Completing the square for a Coulomb-plus-quartic potential on the half-line

(a) A particle on the half-line x > 0, with ψ(0) = 0, has H = −d²/dx² + V with V = x⁴ − 2/x (ħ²/2m = 1). E₀ is its lowest energy. Bound E₀ from below by factorizing H, and from above by a trial state.
(b) As in (a), with V = x⁴ − 10/x.

Bounds are rounded outwards (lower ones down, upper ones up). Gaps, and the percentages by which bounds miss, come from the rounded numbers as printed.

(a) Writing ψ = xf(x) makes f a radial function in 3 dimensions, with ∇²f = f″ + 2f′/x and weight x².

For real W(x), integrating ‖f′ + Wf‖² by parts gives H = A†A + U, with A = d/dx + W and U = V + div W − W², where div W = W′ + 2W/x (it is enough to treat f that vanish near x = 0). As A†A ≥ 0, E₀ ≥ inf U, and a number lies under U if the difference can be written with no negative term.

With W = a, U = x⁴ − a² + (2a − 2)/x, and inf U is largest near a = 1.39. For W = 3/2,
  div W = 3/x and W² = 9/4
  U = x⁴ − 9/4 + 1/x
  x(U + 3/4) = x⁵ − 3x/2 + 1 = (x − 3/4)²(x³ + 3x²/2 + 27x/16 + 27/16) + 21x/256 + 13/256 ≥ 0
so E₀ ≥ −3/4 = −0.75.

Upper bound. The mean energy of any trial state is at least E₀. The state f = e^(−a²x²/2) has ⟨xⁿ⁺²⟩/⟨xⁿ⟩ = (n + 3)/(2a²) and ⟨x⟩ = 2/(√π·a), and kinetic energy 3a²/2. So ⟨H⟩ = 3a²/2 + 15/(4a⁴) − 4a/√π, which has a minimum near a = 1.47, and a = 3/2 gives E₀ ≤ 27/8 + 20/27 − 6/√π = 889/216 − 6/√π < 0.731.

So −0.750 ≤ E₀ ≤ 0.731, a gap of 44% of the kinetic energy (3.37). Numerically (uncertified) E₀ ≈ 0.6604. On the same scale the lower bound misses it by 42%, and the upper by 2.1%. In the numerical state, ⟨A†A⟩ makes up 25% of E₀ + 3/4 and ⟨U + 3/4⟩ the other 75%.

(b) With W = a, U = x⁴ − a² + (2a − 10)/x, and inf U is largest near a = 5.00. For W = 5,
  div W = 10/x and W² = 25
  U = x⁴ − 25
  U + 25 = x⁴ ≥ 0
so E₀ ≥ −25.

Upper bound. The state f = e^(−ax) has ⟨xⁿ⁺¹⟩/⟨xⁿ⟩ = (n + 3)/(2a), and kinetic energy a². So ⟨H⟩ = a² + 45/(2a⁴) − 10a, which has a minimum near a = 5.01, and a = 5 gives E₀ ≤ 25 + 9/250 − 50 = −6241/250 = −24.964.

So −25.000 ≤ E₀ ≤ −24.964, a gap of 0.14% of the kinetic energy (25.1). Numerically (uncertified) E₀ ≈ −24.9648. On the same scale the lower bound misses it by 0.14%, and the upper by 0.0032%. In the numerical state, ⟨A†A⟩ makes up 2% of E₀ + 25 and ⟨U + 25⟩ the other 98%.